A waveguide of width 5 with one bulge

x | 0 | 6 | 9 | 15 | 17
ceiling | 5 | 9 | 7 | 8 | 6
floor | 0 | 1 | 0 | 1 | 1

Two hard walls run straight between these heights, and level beyond them. Bound the eigenvalues λₙ of −∇² below the continuum.

Bounds are rounded outwards (lower ones down, upper ones up), and all levels with the potential V are rounded down. Gaps and percentages come from the printed numbers.

The continuum's edge is π²/25 = 0.3947842. A cross-section of width w costs at least V = π²/w², so the lowest level of −f″ + Vf is a lower bound. Trial states f(x) times the local transverse ground state instead see W = V + (π²(a² + ab + b²)/3 + (a − b)²/4)/w², where a and b are the floor's and ceiling's slopes. So every level of −f″ + Wf is an upper bound (Born–Huang).

x | w | a, b | Ww²
0 to 6 | 5 to 8 | 1/6, 2/3 | 43π²/36 + 1/16 = 11.85
6 to 9 | 8 to 7 | −1/3, −2/3 | 34π²/27 + 1/36 = 12.46
9 to 15 | 7 | 1/6, 1/6 | 37π²/36 = 10.14
15 to 17 | 7 to 5 | 0, −1 | 4π²/3 + 1/4 = 13.41

At the energy edge − κ², the solution that decays on the left starts with f′/f = κ. By Sturm, a level lies lower exactly if f has a node or ends with f′/f < −κ. In unit steps, integrate with each step's least V at κ = 0.43, and with its largest W at κ = 0.37. The integration carries unrounded values.

to x | w there | least V | f′/f | largest W | f′/f
1 | 11/2 | 0.326 | 0.383 | 0.474 | 0.425
2 | 6 | 0.274 | 0.324 | 0.392 | 0.393
3 | 13/2 | 0.234 | 0.263 | 0.329 | 0.334
4 | 7 | 0.201 | 0.202 | 0.281 | 0.268
5 | 15/2 | 0.175 | 0.138 | 0.242 | 0.198
6 | 8 | 0.154 | 0.072 | 0.211 | 0.125
7 | 23/3 | 0.154 | 0.014 | 0.212 | 0.070
8 | 22/3 | 0.168 | −0.028 | 0.232 | 0.040
9 | 7 | 0.184 | −0.056 | 0.254 | 0.035
10 | 7 | 0.201 | −0.069 | 0.207 | −0.016
11 | 7 | 0.201 | −0.083 | 0.207 | −0.069
12 | 7 | 0.201 | −0.100 | 0.207 | −0.130
13 | 7 | 0.201 | −0.120 | 0.207 | −0.209
14 | 7 | 0.201 | −0.147 | 0.207 | −0.331
15 | 7 | 0.201 | −0.182 | 0.207 | −0.577
16 | 6 | 0.201 | −0.233 | 0.372 | −1.052
17 | 5 | 0.274 | −0.220 | 0.536 | −22.1

The first ends above −0.43 with no node, so no level is below 0.2098. The second ends below −0.37, so λ₁ ≤ 0.2579. These and finer steps give these levels, where with V only the first is a bound:

step | levels with V | with W
1 | 0.2115, 0.2911, 0.38520 | 0.2542, 0.3490
1/4 | 0.2166, 0.2989, 0.39161 | 0.2482, 0.3370
1/32 | 0.2181, 0.3013, 0.39306 | 0.2465, 0.3339

Cutting off a lead 1.5 widths down with a Robin wall of coefficient κ leaves a tail that costs at least its threshold minus κ². So λₙ is at least the smaller of that and the cut region's n-th level, which finite elements bound by Lehmann–Goerisch. The same functions, with tails that decay at the rate κ, give upper bounds. Binding is the edge minus the upper bound.

n | κ | lower | upper | binding/edge | gap/binding
1 | 0.4018 | 0.233268 | 0.233270 | 40.9% | 0.0012%
2 | 0.2724 | 0.320542 | 0.320543 | 18.8% | 0.0013%

Neumann cuts at x = 0 and 17 leave level 3 at or above 0.4099, so exactly two levels lie below the edge. Of the binding energies of the first two, in steps of 1/32, V gives 109% and 126%, and W gives 92% and 82%. The stepped V also has one spurious level.